Effective mass along ∇x from the ground state's density, in a body-centred cubic lattice with space group Im3̄m

In the infinite continuum, H = −∇² + (∇²√ρ)/√ρ has ground state √ρ, where

ρ = 1 + 0.2 C₁ + 0.15 C₂
C₁ = cos 2x + cos 2y + cos 2z
C₂ = cos 3x cos y + cos 3x cos z + cyclic

For small k along ∇x the lowest band is φ|k|². Bound φ = m/m*, which is also a mean-field condensate's superfluid fraction at this density. “+ cyclic” adds the two images, under x → y → z → x, of all the terms before it in its sum.

Bounds are rounded outwards (lower ones down, upper ones up). Percentages come from the printed numbers.

For periodic u, the state √ρ exp(iκ(x + u)) has energy κ²J, where J = ⟨ρ|∇(x + u)|²⟩ is a mean over the cell. The best u is exact to order κ², so φ = min J. Subdivision and a term-by-term estimate prove 0.24 ≤ ρ ≤ 2.5, so φ ≥ 0.24. By Cauchy–Schwarz, any conserved current also gives a lower bound. A uniform one gives φ ≥ 1/⟨1/ρ⟩ ≥ 0.88, and straight streamlines (Leggett) the mean of each line's harmonic mean, φ ≥ 0.95. At fixed x, ρ averages to 1 + 0.2 cos 2x, so the best u(x) gives the harmonic mean of that, φ ≤ 0.980.

Any u has a residual r = ∇·ρ∇(x + u), and correcting it would lower J by exactly ⟨r (−∇·ρ∇)⁻¹ r⟩. Replacing ρ there by its extremes puts the minimum between J − R/0.24 and J − R/2.5, where R = ⟨r (−∇²)⁻¹ r⟩. These 25 waves are needed, with −∇²f = tf:

wave | t | mean square
f₁ = sin 2x | 4 | 1/2
f₂ = sin 3x cos y + sin 3x cos z | 10 | 1/2
f₃ = sin x cos 3y + sin x cos 3z | 10 | 1/2
f₄ = sin x cos y + sin x cos z | 2 | 1/2
f₅ = sin 2x cos 2y + sin 2x cos 2z | 8 | 1/2
f₆ = sin 3x cos 2y cos z + sin 3x cos y cos 2z | 14 | 1/4
f₇ = sin 2x cos 3y cos z + sin 2x cos y cos 3z | 14 | 1/4
f₈ = sin x cos 3y cos 2z + sin x cos 2y cos 3z | 14 | 1/4
f₉ = sin 4x | 16 | 1/2
f₁₀ = sin 3x cos 3y + sin 3x cos 3z | 18 | 1/2
f₁₁ = sin 4x cos 2y + sin 4x cos 2z | 20 | 1/2
f₁₂ = sin 2x cos 4y + sin 2x cos 4z | 20 | 1/2
f₁₃ = sin 3x cos 3y cos 2z + sin 3x cos 2y cos 3z | 22 | 1/4
f₁₄ = sin 2x cos 3y cos 3z | 22 | 1/8
f₁₅ = sin 5x cos y + sin 5x cos z | 26 | 1/2
f₁₆ = sin 4x cos 3y cos z + sin 4x cos y cos 3z | 26 | 1/4
f₁₇ = sin 3x cos 4y cos z + sin 3x cos y cos 4z | 26 | 1/4
f₁₈ = sin x cos 5y + sin x cos 5z | 26 | 1/2
f₁₉ = sin x cos 4y cos 3z + sin x cos 3y cos 4z | 26 | 1/4
f₂₀ = sin 4x cos 4y + sin 4x cos 4z | 32 | 1/2
f₂₁ = sin 6x | 36 | 1/2
f₂₂ = sin 6x cos y cos z | 38 | 1/8
f₂₃ = sin x cos 6y cos z + sin x cos y cos 6z | 38 | 1/4
f₂₄ = sin 6x cos 2y + sin 6x cos 2z | 40 | 1/2
f₂₅ = sin 2x cos 6y + sin 2x cos 6z | 40 | 1/2

∇x·∇C₁ = −2 f₁ and ∇x·∇C₂ = −3 f₂ − f₃. So u = 0 has r = −0.4 f₁ − 0.45 f₂ − 0.15 f₃ and R = 0.4²×(1/2)/4 + 0.45²×(1/2)/10 + 0.15²×(1/2)/10 ≈ 0.03125, giving 0.869 ≤ φ ≤ 0.988, which gains nothing from below. Next vary u in f₁, f₂ and f₃.

−∇·(C₁∇f₁) = 4 f₅ + 4 f₉
−∇·(C₂∇f₁) = f₃ + f₄ + 4 f₇ + 3 f₁₀ + 5 f₁₅
−∇·(C₁∇f₂) = 4 f₂ + 2 f₄ + 10 f₆ + 6 f₁₀ + 8 f₁₅
−∇·(C₂∇f₂) = f₅ + (7/2) f₆ + (7/2) f₇ + (9/2) f₁₀ + (5/2) f₁₁ + (5/2) f₁₂ + (11/2) f₁₃ + (13/2) f₁₆ + (13/2) f₁₇ + 4 f₂₀ + 9 f₂₁ + 19 f₂₂ + 5 f₂₄
−∇·(C₁∇f₃) = −4 f₃ + 2 f₄ + 10 f₈ + 6 f₁₀ + 8 f₁₈
−∇·(C₂∇f₃) = f₁ + (1/2) f₄ − f₅ − (7/2) f₇ + (7/2) f₈ + (5/2) f₁₁ − (5/2) f₁₂ + 11 f₁₄ + (13/2) f₁₆ + (13/2) f₁₉ + 4 f₂₀ + (19/2) f₂₃ + 5 f₂₅

With coefficients c₁, c₂ and c₃, J = 1 + 0.4 c₁ + 0.45 c₂ + 0.15 c₃ + 2 c₁² + 0.15 c₁c₃ + 5.4 c₂² + 4.6 c₃². Near its minimum, u = −0.099 f₁ − 0.042 f₂ − 0.015 f₃ has J ≈ 0.96964 and
r = −0.00175 f₁ + 0.0036 f₂ + 0.00285 f₃ + 0.038775 f₄ + 0.08325 f₅ + 0.10605 f₆ + 0.073575 f₇ + 0.037875 f₈ + 0.0792 f₉ + 0.1413 f₁₀ + 0.021375 f₁₁ + 0.010125 f₁₂ + 0.03465 f₁₃ + 0.02475 f₁₄ + 0.14145 f₁₅ + 0.055575 f₁₆ + 0.04095 f₁₇ + 0.024 f₁₈ + 0.014625 f₁₉ + 0.0342 f₂₀ + 0.0567 f₂₁ + 0.1197 f₂₂ + 0.021375 f₂₃ + 0.0315 f₂₄ + 0.01125 f₂₅.
Then R ≈ 0.00249 (its largest parts being 22% from f₁₀, 17% from f₅ and 15% from f₁₅), so 0.9592 ≤ φ ≤ 0.9687. The best u has the symmetry of ∇x·∇ρ, and all such waves up to a cutoff give:

symmetrized waves in u | J ≤ | φ ≥ | φ ≤ | width/(1 − φ) | time
7 with t ≤ 10 | 0.9689 | 0.9618 | 0.9682 | 19% | 1 ms
17 with t ≤ 20 | 0.9678 | 0.9650 | 0.9675 | 7.6% | 1 ms
42 with t ≤ 38 | 0.96706 | 0.96679 | 0.96704 | 0.76% | 9 ms
94 with t ≤ 70 | 0.966991 | 0.966951 | 0.966987 | 0.11% | 4 ms
209 with t ≤ 122 | 0.9669785 | 0.9669764 | 0.9669783 | 0.0058% | 9 ms
462 with t ≤ 214 | 0.96697777 | 0.96697772 | 0.96697777 | 0.00015% | 17 ms

So 1.03414993 ≤ m*/m ≤ 1.03415000. Second order in ρ − 1 gives 1 − 0.03125, which is provably too high, by about 5.4% of 1 − φ.

Changing the modulation gives:

ρ | second order | certified φ
1 + 0.1 C₁ + 0.075 C₂ | 0.9922 | [0.9921, 0.9922]
1 − 0.1 C₁ − 0.075 C₂ | 0.9922 | [0.9918, 0.9919]
1 + 0.15 C₂ | 0.9888 | [0.9884, 0.9885]
1 + 0.2 C₁ | 0.9800 | [0.9793, 0.9794]